Grand potential of free fermions on the Lieb lattice at T = 1/2

The infinite Lieb lattice has sites A, B and C in each cell (r₁,r₂). The bonds are A–B, A–B(−1,0), A–C, A–C(0,−1) and their translates, where a bare letter means cell 0. Spinless fermions hop with the one-particle matrix h, whose elements are −1 on every bond, at zero chemical potential. With Boltzmann's constant 1, bound W = −T ln 2 − Ω, where Ω is the grand potential per site.

Bounds are rounded outwards (lower ones down, upper ones up), and the gaps between them come from the printed numbers.

Over h's eigenvalues ε, Ω = ⟨ε⟩/2 − T⟨ln 2cosh(ε/2T)⟩. So W is the mean of g(x) = (1/2) ln cosh(√x) over the spectrum of x = h². As a sum of T ln(1 + x/ν²) over Matsubara frequencies ν, g has derivatives of alternating sign. The absolute entries of h map the site weights (3, 2, 2) to (8, 6, 6), at most 3 times as much, so x ≤ 9.

Summing the squares in a row of hᵏ gives the diagonal of h²ᵏ.
At A, h²: 4×1² = 4; h⁴: 4² + 4×1² = 20; h⁶: 4×5² + 12×1² = 112; h⁸: 20² + 4×8² + 4×2² + 4×1² = 676.
At B and C, h²: 2×1² = 2; h⁴: 2² + 6×1² = 10; h⁶: 2×5² + 6×1² = 56; h⁸: 10² + 6×6² + 2×2² + 14×1² = 338.

For k = 0, 1, …, the moments mₖ = ⟨xᵏ⟩ begin 1, 8/3, 40/3, 224/3, 1352/3, 8608/3, 56992/3, 388480/3. The means of (9 − x)xᵏ begin 19/3, 32/3, 136/3, 664/3, 3560/3, 20480/3.

A Gauss, Radau or Lobatto rule replaces the spectrum by a few weighted nodes with the same moments up to order K, fixing none, one or both ends of x's range as nodes. The others are the roots of a polynomial that is orthogonal under the weight which vanishes at those ends. The rule integrates a Hermite interpolant of g, whose remainder has one sign, so rules with a node at 0 give lower bounds and the others upper bounds.
K = 1: Lobatto gives (19/27) g(0) + (8/27) g(9), so W ≥ 0.342.
   Gauss gives g(8/3), so W ≤ 0.489.
K = 2: Radau gives (7/15) g(0) + (8/15) g(5), so W ≥ 0.414.
   Radau gives (361/417) g(32/19) + (56/417) g(9) ≈ 0.293 + 0.155, so W ≤ 0.448.
K = 3: Lobatto gives (65/153) g(0) + (512/969) g(17/4) + (8/171) g(9) ≈ 0 + 0.36576 + 0.05402, so W ≥ 0.4197.
   Gauss, from the roots of 7x² − 44x + 24, gives 0.593757 g((22 − 2√79)/7) + 0.4062427 g((22 + 2√79)/7) ≈ 0.081784 + 0.345120, so W ≤ 0.4270.
K = 4: Radau, from the roots of 3x² − 29x + 61, gives (71/183) g(0) + 0.389755 g((29 − √109)/6) + 0.22227 g((29 + √109)/6) ≈ 0 + 0.21336 + 0.20856, so W ≥ 0.4219.
   Radau, from the roots of 195x² − 1033x + 344, gives 0.5206 g(0.3571) + 0.45173 g(4.9404) + 0.02767 g(9) ≈ 0.04395 + 0.34811 + 0.03195, so W ≤ 0.4241.
K = 5: Lobatto, from the roots of 43x² − 369x + 676, gives 0.3772 g(0) + 0.32475 g(2.6508) + 0.285713 g(5.93056) + 0.012375 g(9) ≈ 0 + 0.157957 + 0.249966 + 0.014289, so W ≥ 0.42221.
   Gauss, from the roots of 71x³ − 768x² + 1957x − 280, gives 0.44511 g(0.15202) + 0.391423 g(3.75358) + 0.163466 g(6.91130) ≈ 0.016504 + 0.247539 + 0.158642, so W ≤ 0.42269.
K = 6: Radau, from the roots of 35x³ − 477x² + 1916x − 2139, gives 0.3629 g(0) + 0.1997 g(1.860) + 0.32326 g(4.5523) + 0.114145 g(7.21576) ≈ 0 + 0.07329 + 0.23507 + 0.11401, so W ≥ 0.42237.
   Radau, from the roots of 6884x³ − 68067x² + 155861x − 15864, gives 0.4253 g(0.1067) + 0.35538 g(3.3675) + 0.21235 g(6.4135) + 0.006963 g(9) ≈ 0.01115 + 0.20738 + 0.19596 + 0.00804, so W ≤ 0.42253.

Gaps are relative to the last row's midpoint, W ≈ 0.422, and K = 9 is skipped.
K | W ≥ | W ≤ | gap/W
6 | 0.42237 | 0.42253 | 0.038%
7 | 0.422396 | 0.422435 | 0.0092%
8 | 0.422409 | 0.422422 | 0.0031%
10 | 0.4224126 | 0.4224138 | 0.00028%
11 | 0.42241282 | 0.42241315 | 7.8×10⁻⁵%
These rules and 20 exact moments took 0.08 s. The high-temperature series begins 2/3 − 5/9 + 112/135 − 2873/1890 ≈ −0.5794, with growing terms from the second on. Over a range of T, K = 8 gives:
T | W ≥ | W ≤
2 | 0.158714 | 0.158715
1 | 0.281901 | 0.281902
1/2 | 0.422409 | 0.422422
1/4 | 0.52464 | 0.52529
1/8 | 0.5803 | 0.5850

The derivatives of ½√x tanh(√x/2T) and of √x alternate too. At K = 11, the first gives the energy −0.6069322 ≤ ⟨H − μN⟩ ≤ −0.6069285 per site, hence for the entropy s = (⟨H − μN⟩ − Ω)/T, 0.3241084 ≤ s ≤ 0.3241165. The second gives −0.654 ≤ Ω ≤ −0.637 at T = 0.